Classical Heisenberg spins on the chain, with J₁, J₂, J₃, J₄ and J₅

The infinite chain has a site at every integer x, and R is the distance between two sites. Each site has a classical unit vector S in three dimensions, and H = Σ J Sᵢ·Sⱼ, counting each pair once, with couplings labelled by symmetry class.

class | R² | example | pairs per site
1 | 1 | 0 to 1 | 1
2 | 4 | 0 to 2 | 1
3 | 9 | 0 to 3 | 1
4 | 16 | −3 to 1 | 1
5 | 25 | −4 to 1 | 1

Bound the ground-state energy per site, E₀, for (J₁, J₂, J₃, J₄, J₅) = (−2, −1, 1, 2, 1), (6, 6, 4, 4, −1), (8, 4, 3, −2, 1) and (−8, 6, 1, 8, 5).

Decimal bounds are rounded outwards (lower ones down, upper ones up). The field that saturates the spins is rounded up, and gaps come from the printed bounds.

The Luttinger–Tisza method relaxes |S| = 1 on every site to ⟨|S|²⟩ = 1 on average. The energy is then a quadratic form in Fourier modes, so E₀ ≥ min λ(k), where λ is Λ = ½ Σ J e^(ik·r), summed over the separations r. Here k·r = ux.
Λ = J₁ cos u + J₂ cos 2u + J₃ cos 3u + J₄ cos 4u + J₅ cos 5u

Symmetric points of the zone give:
k₁ = 0°: J₁ + J₂ + J₃ + J₄ + J₅
k₂ = 180°: J₂ + J₄ − J₁ − J₃ − J₅

For (−2, −1, 1, 2, 1), in terms of each class's mean C = ⟨Sᵢ·Sⱼ⟩, the energy per site is E = −2C₁ − C₂ + C₃ + 2C₄ + C₅ ≥ −7. A squared sum of the spins a, b, c, … of a cluster is never negative, and averaging it over the cluster's symmetry images constrains these means. Brackets give the classes of its pairs. Elaborate squares can do better than simple ones, but are listed only where they match the best bound from λ.
On the straight row a at −1, b at 0, c at 3, d at 4 [ab, cd in class 1; bc in 3; ac, bd in 4; ad in 5], ⟨|a − b + c − d|²⟩ = 4 − 4C₁ − 2C₃ + 4C₄ − 2C₅, so L₁ = 2 − 2C₁ − C₃ + 2C₄ − C₅ ≥ 0.
On the straight row a at −2, b at 0, c at 2, d at 3 [cd in 1; ab, bc in 2; bd in 3; ac in 4; ad in 5], L₂ = ⟨|a − b + 2c − d|²⟩ = 7 − 4C₁ − 6C₂ + 2C₃ + 4C₄ − 2C₅ ≥ 0.
On the sites of L₂, L₃ = ⟨|a + b − c + 2d|²⟩ = 7 − 4C₁ + 4C₃ − 2C₄ + 4C₅ ≥ 0.
On the straight row −4, 0, 1 [bc in 1; ab in 4; ac in 5], ⟨|2a + b + c|²⟩ = 6 + 2C₁ + 4C₄ + 4C₅, so L₄ = 3 + C₁ + 2C₄ + 2C₅ ≥ 0. So E + 61/12 = (1/3)L₁ + (1/6)L₂ + (1/4)L₃ + (1/3)L₄ + (1/2)(1 + C₄) ≥ 0.
In floating point, λ = 1, 1 at the symmetric points. Along k = q, with t = cos q, λ = 16t⁵ + 16t⁴ − 16t³ − 18t² + 3, which is least at t = 0.7621. The least found is −5.0259, at k = 40.4°. A grid of N steps along each reciprocal period misses at most B(2π/N)²/8, where B sums bounds on Λ's second derivatives in those phases. With B = 72, the grids N = 8, 64, 8192 (refined only where needed, in interval arithmetic) have the least λ = −4.8284, −5.0172, −5.0259, and so prove E₀ ≥ −10.4, −5.104, −5.0260.
Coplanar spins at azimuth k·r on the site at r, with k = 40.4°, all at polar angle 90° (as whenever none is given), have C = (0.7615, 0.1599, −0.5180, −0.9489, −0.9272) and E ≤ −5.0259. So −5.0260 ≤ E₀ ≤ −5.0259. Relative to the size of the upper bound, the gaps were 39% (bonds), 1.1% (squares) and 0.0020% (Luttinger–Tisza, all from the grid and rounding). The lower bound used only ⟨|S|²⟩ = 1, so it holds for every mode. The uniform mode has eigenvalue 1, so at magnetization M, E ≥ −5.0260 + 6.026M², and a field h ≥ 12.06, which adds −hM, saturates the spins.

For (6, 6, 4, 4, −1), E = 6C₁ + 6C₂ + 4C₃ + 4C₄ − C₅ ≥ −21.
On the straight row a at −1, b at 0, c at 1, d at 2, e at 3 [ab, bc, cd, de in 1; ac, bd, ce in 2; ad, be in 3; ae in 4], L₅ = ⟨|a + b + c + d + e|²⟩ = 5 + 8C₁ + 6C₂ + 4C₃ + 2C₄ ≥ 0.
On the sites of L₂, L₆ = ⟨|2a + b + c − d|²⟩ = 7 − 2C₁ + 6C₂ − 2C₃ + 4C₄ − 4C₅ ≥ 0.
On the straight row a at −3, b at 0, c at 1, d at 2 [bc, cd in 1; bd in 2; ab in 3; ac in 4; ad in 5], L₇ = ⟨|2a + b + c − d|²⟩ = 7 − 2C₂ + 4C₃ + 4C₄ − 4C₅ ≥ 0.
On the straight row a at −2, b at −1, c at 0, d at 1, e at 2, f at 3 [ab, bc, cd, de, ef in 1; ac, bd, ce, df in 2; ad, be, cf in 3; ae, bf in 4; af in 5], ⟨|a + b + c + d + e + f|²⟩ = 6 + 10C₁ + 8C₂ + 6C₃ + 4C₄ + 2C₅, so L₈ = 3 + 5C₁ + 4C₂ + 3C₃ + 2C₄ + C₅ ≥ 0.
On the sites of L₄, ⟨|2a + b − c|²⟩ = 6 − 2C₁ + 4C₄ − 4C₅, so L₉ = 3 − C₁ + 2C₄ − 2C₅ ≥ 0. So E + 332/47 = (15/47)L₅ + (21/94)L₆ + (19/94)L₇ + (37/47)L₈ + (2/47)L₉ ≥ 0.
Here λ = 19, 1 at the symmetric points. Along k = q, with t = cos q, λ = −16t⁵ + 32t⁴ + 36t³ − 20t² − 11t − 2, which is least at t = 0.4379. The least found is −6.7101, at k = 64°. With B = 155, the grids N = 8, 64, 8192 have the least λ = −6.1213, −6.6509, −6.71008, and so prove E₀ ≥ −18.1, −6.84, −6.7101.
Coplanar spins with k = 64° have C = (0.43837, −0.61566, −0.97815, −0.24192, 0.76604) and E ≤ −6.7100. So −6.7101 ≤ E₀ ≤ −6.7100. The gaps were 213% (bonds), 5.3% (squares) and 0.0015% (Luttinger–Tisza, all from the grid and rounding).

For (8, 4, 3, −2, 1), E = 8C₁ + 4C₂ + 3C₃ − 2C₄ + C₅ ≥ −18. Better, E + 10 = L₈ + 3(1 + C₁) + 4(1 − C₄) ≥ 0.
Here λ = 14, −10 at the symmetric points. The least found is −10, at k₂.
Collinear spins with k = 180° have C = (−1, 1, −1, 1, −1) and E = −10. So E₀ = −10. The gaps were 80% (bonds) and 0 (squares).

For (−8, 6, 1, 8, 5), E = −8C₁ + 6C₂ + C₃ + 8C₄ + 5C₅ ≥ −28.
On the sites of L₅, ⟨|a − b + 2c − d + e|²⟩ = 8 − 12C₁ + 10C₂ − 4C₃ + 2C₄, so L₁₀ = 4 − 6C₁ + 5C₂ − 2C₃ + C₄ ≥ 0.
On the sites of L₇, L₁₁ = ⟨|a + b − c + 2d|²⟩ = 7 − 6C₁ + 4C₂ + 2C₃ − 2C₄ + 4C₅ ≥ 0. So E + 802/43 = (5/43)L₁ + (26/43)L₄ + (18/43)L₁₀ + (42/43)L₁₁ + (348/43)(1 + C₄) ≥ 0.
Here λ = 12, 16 at the symmetric points. Along k = q, with t = cos q, λ = 80t⁵ + 64t⁴ − 96t³ − 52t² + 14t + 2, which is least at t = 0.7343. The least found is −18.0818, at k = 42.8°. With B = 294, the grids N = 8, 64, 8192 have the least λ = −17.8995, −17.8995, −18.08177, and so prove E₀ ≥ −40.6, −18.26, −18.0818.
Coplanar spins with k = 42.8° have C = (0.733730, 0.076719, −0.621148, −0.988228, −0.829038) and E ≤ −18.0816. So −18.0818 ≤ E₀ ≤ −18.0816. The gaps were 55% (bonds), 3.1% (squares) and 0.0011% (Luttinger–Tisza, all from the grid and rounding).